Confining the equilibrium size of ¹A₁′ in two electrons on charges 1/2, 1/2, 1, 1 and 1 (trigonal bipyramid)

Two electrons move in the continuum around fixed point charges: X(1) and X(2) are the poles of a trigonal bipyramid with every edge R, and X(3), X(4) and X(5) go round its equator. In atomic units Ĥ = h₁ + h₂ + 1/r₁₂ + C/R, with h = −∇²/2 − (1/2)/r_X(1) − (1/2)/r_X(2) − 1/r_X(3) − 1/r_X(4) − 1/r_X(5). Here C/R is the centres' exact repulsion, so C is 6·(1/2)/1 + 3·1/1 + (1/4)/1.633 ≈ 6.153. The point group is D3h, with X(1) at (0, 0, 0.82)R and X(3) at (0.58, 0, 0)R and the others placed by symmetry. E(R) is the lowest level in ¹A₁′ (totally symmetric). Where is its minimum, with the shape held fixed?

Bounds are rounded outwards (lower ones down, upper ones up), C is rounded down in the bound for small R, and each chord's constant term comes from its rounded slope. Gaps and the percentage come from the printed numbers, and the gaps are rounded up.

At each size, h is replaced by certified lower bounds on its levels, and 1/r₁₂ by the smaller (Q r₁₂ Q)⁻¹ on a set Q of orbital pairs. That is Bazley's lower bound on E, and it also gives a ρ below the next level. A normalized ψ of K correlated Gaussians gives the upper bound λ, with residual r = (Ĥ − λ)ψ. For a shift c that makes Ĥ + c positive, (Ĥ − E)(Ĥ − ρ)/(Ĥ + c) ≥ 0. This weighted form of Temple's inequality puts E within the gap μ(ρ + c)/(ρ − λ) of λ, for a certified μ ≥ ⟨r|(Ĥ + c)⁻¹|r⟩, rounded up far enough to cover the rounding of λ. An uncertified scan with a small basis locates the well and guides the choice of sizes. At R = 2.75, where ρ = −0.194 and c = 2.863:

K | λ | weighted gap
8 | −0.8826 | 0.00463·2.669/0.6886 ≤ 0.0180
16 | −0.88427 | 0.000810·2.669/0.69027 ≤ 0.00314
32 | −0.884557 | 0.000129·2.669/0.690557 ≤ 0.000499
64 | −0.8846007 | 1.57×10⁻⁵·2.669/0.6906007 ≤ 0.0000607

The well's lowest upper bound is U = −0.8846007, at R = 2.75. Other sizes, each with its own c, can do with fewer Gaussians where they lie well above that:

R | Bazley | ρ | K | λ | weighted gap | best lower bound L | seconds
1.4 | −0.6153 | 0.763 | 8 | −0.5828 | 0.00552·4.768/1.3458 ≤ 0.0196 | −0.6024 | 17
2.3 | −0.8922 | −0.012 | 32 | −0.871514 | 0.000123·3.013/0.859514 ≤ 0.000432 | −0.871946 | 29
2.62 | −0.8996 | −0.147 | 64 | −0.8837415 | 1.48×10⁻⁵·2.805/0.7367415 ≤ 0.0000564 | −0.8837979 | 65
2.705 | −0.8994 | −0.179 | 64 | −0.8844956 | 1.47×10⁻⁵·2.847/0.7054956 ≤ 0.0000594 | −0.8845550 | 67
2.75 | −0.8989 | −0.194 | 64 | −0.8846007 | 1.57×10⁻⁵·2.669/0.6906007 ≤ 0.0000607 | −0.8846614 | 66
2.805 | −0.8983 | −0.212 | 64 | −0.8844919 | 1.36×10⁻⁵·2.895/0.6724919 ≤ 0.0000586 | −0.8845505 | 66
2.9 | −0.8967 | −0.242 | 64 | −0.8837746 | 1.41×10⁻⁵·2.737/0.6417746 ≤ 0.0000602 | −0.8838348 | 62
3.25 | −0.8876 | −0.334 | 32 | −0.877272 | 0.000147·2.673/0.543272 ≤ 0.000724 | −0.877996 | 29
4.2 | −0.8593 | −0.490 | 32 | −0.853400 | 0.000121·2.745/0.363400 ≤ 0.000914 | −0.854314 | 30
5.1 | −0.8448 | −0.542 | 8 | −0.8398 | 0.00316·2.952/0.2978 ≤ 0.0314 | −0.8448 | 14
5.5 | −0.8430 | −0.556 | 64 | −0.8404151 | 8.02×10⁻⁶·3.026/0.2844151 ≤ 0.0000854 | −0.8405005 | 59
6 | −0.8446 | −0.567 | 8 | −0.8410 | 0.00179·3.108/0.2740 ≤ 0.0204 | −0.8446 | 15
8 | −0.8648 | −0.581 | 8 | −0.8628 | 0.000924·3.35/0.2818 ≤ 0.0110 | −0.8648 | 20

Scaling lengths by R turns R²Ĥ into a kinetic energy plus R times a fixed potential, so R²E is concave and lies above its chords. Between sizes a and b, R²(E − U) is therefore at least its own chord less |U|(R − a)(b − R). Give each size with L > U the reach w = R√((L − U)/|U|), rounded down. By Cauchy–Schwarz, E stays above U between two sizes whose reaches add up to more than the step between them:

R | L − U | w | w + next w, against the step
1.4 | 0.2822007 | 0.79 | 1.065 > 0.9
2.3 | 0.0126547 | 0.275 | 0.3539 > 0.32
2.62 | 0.0008028 | 0.0789 | 0.0983 > 0.085
2.705 | 0.0000457 | 0.0194 | —
2.75 | −0.0000607 | no reach | —
2.805 | 0.0000502 | 0.0211 | 0.1064 > 0.095
2.9 | 0.0007659 | 0.0853 | 0.3653 > 0.35
3.25 | 0.0066047 | 0.28 | 1.057 > 0.95
4.2 | 0.0302867 | 0.777 | 1.857 > 0.9
5.1 | 0.0398007 | 1.08 | 2.3 > 0.4
5.5 | 0.0441002 | 1.22 | 2.49 > 0.5
6 | 0.0400007 | 1.27 | 2.46 > 2
8 | 0.0198007 | 1.19 | —

For small R, uniting the centres and dropping the electrons' repulsion (1s², charge 4) gives E ≥ −16 + 6.153/R, which is at least −0.62 up to R = 0.4. Its reach there is 0.218, and 1.008 > 1 joins it to R = 1.4. Over R ≤ 8, then, E is lowest between R = 2.705 and 2.805 (±1.8%), which proves a local minimum. The chords there, rounded down to R²E ≥ 6.6283520 − 4.8431287R and 6.7804287 − 4.8984293R, keep E above −0.884681 and −0.884702, so that minimum is in [−0.884702, −0.8846007]. E is at least −0.8405005 at R = 5.5 and down to −0.8628 or less at 8, so a barrier separates the well from the latter size. Scaling a trial function of kinetic energy T from its own size a gives E(R) ≤ T(a/R)² + (λ − T)(a/R). That is weakest between R = 6 and 8, where T = 0.8784 and 0.9640, and keeps E below −0.828 all the way. So the barrier is between 0.0441002 and 0.056702 high. The minimum is at least 0.115298 above separated centres with one 1s electron on a charge 1 and one 1s electron on another charge 1 (−1/2 − 1/2 = −1). Bazley's bounds alone first exceed U at R = 1.4 and 4.2, going outwards.